Charge transfer with three strictly correlated electrons on 9 sites of a triangular lattice

A finite lattice model has three electrons, at most one per site. Along two unit vectors at 60°, the sites are A (1,0), B (0,1), C (1,1), D (0,2), E (5,0), F (3,1), G (4,1), H (3,2), J (4,2):

   A       E
  B C   F G
   D     H J

The softened Coulomb pair energy 500/√(r² + 4) is rounded to w = 224, 189, 177, 151, 139, 125, 121, 112, 104, 100 at squared distances r² = 1, 3, 4, 7, 9, 12, 13, 16, 19, 21. For 0 ≤ x ≤ 0.6 the mean occupations are ρ = A 0.3, B x, C 0.1 + x, D 0.2, E 0.5, F 0.6 − x, G 0.4, H 0.3, J 0.6 − x. A plan is a mixture of configurations (lists of occupied sites) with these means, and V(x) is the least mean repulsion of any plan.

The pair energies are
    B   C   D   E   F   G   H   J
A 224 224 189 112 151 121 125 104
B     224 224 100 139 112 121 100
C         224 121 177 139 151 121
D             104 151 121 139 112
E                 189 224 177 189
F                     224 224 189
G                         224 224
H                             224

Lower bounds. For a potential u on the sites, let c be the least of repulsion minus summed u over the 84 configurations. Averaging over a plan gives V(x) ≥ c + Σ u_i ρ_i(x), a line of slope u_B + u_C − u_F − u_J. Each u below is optimal at the stated x, and a configuration that attains c is in brackets.
1. At x = 0, u = (16, 0, 51, 22, 139, 190, 195, 170, 149) has c = 414 − 325 = 89 (AEH) and Σuρ = 416.2 − 288x, so V ≥ 505.2 − 288x.
2. At x = 0.6, u = (56, 47, 98, 45, 5, 81, 35, 51, 0) has c = 484 − 189 = 295 (ACG) and Σuρ = 116 + 64x, so V ≥ 411 + 64x.
3. Lines 1 and 2 cross at x ≈ 0.27, where u = (16, 0, 51, 21, 33, 81, 86, 57, 39) has c = 431 − 123 = 308 (ADG) and Σuρ = 154.1 − 69x, so V ≥ 462.1 − 69x.
4. Lines 1 and 3 cross at x ≈ 0.20, where u = (16, 0, 51, 21, 139, 187, 192, 163, 145) has c = 414 − 318 = 96 (AEH) and Σuρ = 408.5 − 281x, so V ≥ 504.5 − 281x.
5. Lines 2 and 3 cross at x ≈ 0.38, where u = (11, 2, 53, 0, 5, 53, 52, 23, 5) has c = 484 − 116 = 368 (ACG) and Σuρ = 73.6 − 3x, so V ≥ 441.6 − 3x.
6. Lines 3 and 5 cross at x ≈ 0.31, where u = (18, 2, 53, 0, 12, 60, 59, 30, 12) has c = 484 − 130 = 354 (ACG) and Σuρ = 92.5 − 17x, so V ≥ 446.5 − 17x.
7. Lines 2 and 5 cross at x ≈ 0.46, where u = (23, 14, 65, 12, 5, 48, 35, 18, 0) has c = 484 − 123 = 361 (ACG) and Σuρ = 66.5 + 31x, so V ≥ 427.5 + 31x.
8. Lines 5 and 7 cross at x ≈ 0.41, where u = (18, 9, 60, 7, 0, 48, 35, 18, 0) has c = 484 − 113 = 371 (ACG) and Σuρ = 61 + 21x, so V ≥ 432 + 21x.

Upper bounds. At both ends, and wherever the highest line changes, a plan attains it:
x = 0: 0.4 EFJ + 0.2 AGH + 0.1 AFJ + 0.1 CGJ + 0.1 DEH + 0.1 DFG costs 0.4·567 + 0.2·470 + 0.1·444 + 0.1·484 + 0.1·420 + 0.1·496 = 505.2.
Lines 1 and 4, x = 0.7/7 = 0.1: 0.2 AEH + 0.2 CGJ + 0.2 DFG + 0.2 EFJ + 0.1 AFJ + 0.1 BEH costs 0.2·414 + 0.2·484 + 0.2·496 + 0.2·567 + 0.1·444 + 0.1·398 = 476.4.
Lines 4 and 3, x = 42.4/212 = 0.2: 0.2 AEH + 0.2 CEJ + 0.2 DFG + 0.1 AFJ + 0.1 BEH + 0.1 BFG + 0.1 CGJ costs 0.2·414 + 0.2·431 + 0.2·496 + 0.1·444 + 0.1·398 + 0.1·475 + 0.1·484 = 448.3.
Lines 3 and 6, x = 15.6/52 = 0.3: 0.2 ADG + 0.2 BFG + 0.2 CEH + 0.2 CEJ + 0.1 AFJ + 0.1 BEH costs 0.2·431 + 0.2·475 + 0.2·449 + 0.2·431 + 0.1·444 + 0.1·398 = 441.4.
Lines 6 and 5, x = 4.9/14 = 0.35: 0.2 ADG + 0.2 CEH + 0.15 CEJ + 0.1 ACG + 0.1 BEH + 0.1 BFG + 0.1 BFJ + 0.05 BEF costs 0.2·431 + 0.2·449 + 0.15·431 + 0.1·484 + 0.1·398 + 0.1·475 + 0.1·428 + 0.05·428 = 440.55.
Lines 5 and 8, x = 9.6/24 = 0.4: 0.2 ADG + 0.2 CEH + 0.1 ACG + 0.1 BCG + 0.1 BEF + 0.1 BEH + 0.1 BFJ + 0.1 CEJ costs 0.2·431 + 0.2·449 + 0.1·484 + 0.1·475 + 0.1·428 + 0.1·398 + 0.1·428 + 0.1·431 = 440.4.
Lines 8 and 7, x = 4.5/10 = 0.45: 0.2 ADG + 0.2 BCG + 0.2 CEH + 0.15 BEF + 0.1 ACJ + 0.1 BEH + 0.05 CEJ costs 0.2·431 + 0.2·475 + 0.2·449 + 0.15·428 + 0.1·449 + 0.1·398 + 0.05·431 = 441.45.
Lines 7 and 2, x = 16.5/33 = 0.5: 0.2 ADG + 0.2 BCG + 0.2 CEH + 0.1 ACJ + 0.1 BCE + 0.1 BEF + 0.1 BEH costs 0.2·431 + 0.2·475 + 0.2·449 + 0.1·449 + 0.1·445 + 0.1·428 + 0.1·398 = 443.
x = 0.6: 0.3 BCE + 0.2 ADG + 0.2 BCG + 0.1 ACH + 0.1 BEH + 0.1 CEH costs 0.3·445 + 0.2·431 + 0.2·475 + 0.1·500 + 0.1·398 + 0.1·449 = 449.4.
Mixing neighbouring plans attains it in between, so V is exact throughout. Its greatest sag below its end-to-end chord is 38.3, and relative to that the largest gap was 40% with 2 lines, 13% with 3 or 4, 3.7% with 5 or 6 and 0.92% with 7.

At a kink two potentials are optimal, so their difference stops a combination of counts n from fluctuating:
x | slope | in every optimal plan
0.1 | −288 → −281 | 7n(H) + 4n(J) + 3n(FG) + n(D) = 7, and also n(DHJ) = 1
0.2 | −281 → −69 | n(ABCD) = 1
0.3 | −69 → −17 | 29n(ABC) + 6n(DEF) = 35
0.35 | −17 → −3 | n(BCD) = 1
0.4 | −3 → 21 | n(ABCD) − n(G) = 1
0.45 | 21 → 31 | n(FGHJ) = 1
0.5 | 31 → 64 | n(EGJ) = 1
For any bias b between −281 and −69, V(x) − bx is least at x = 0.2.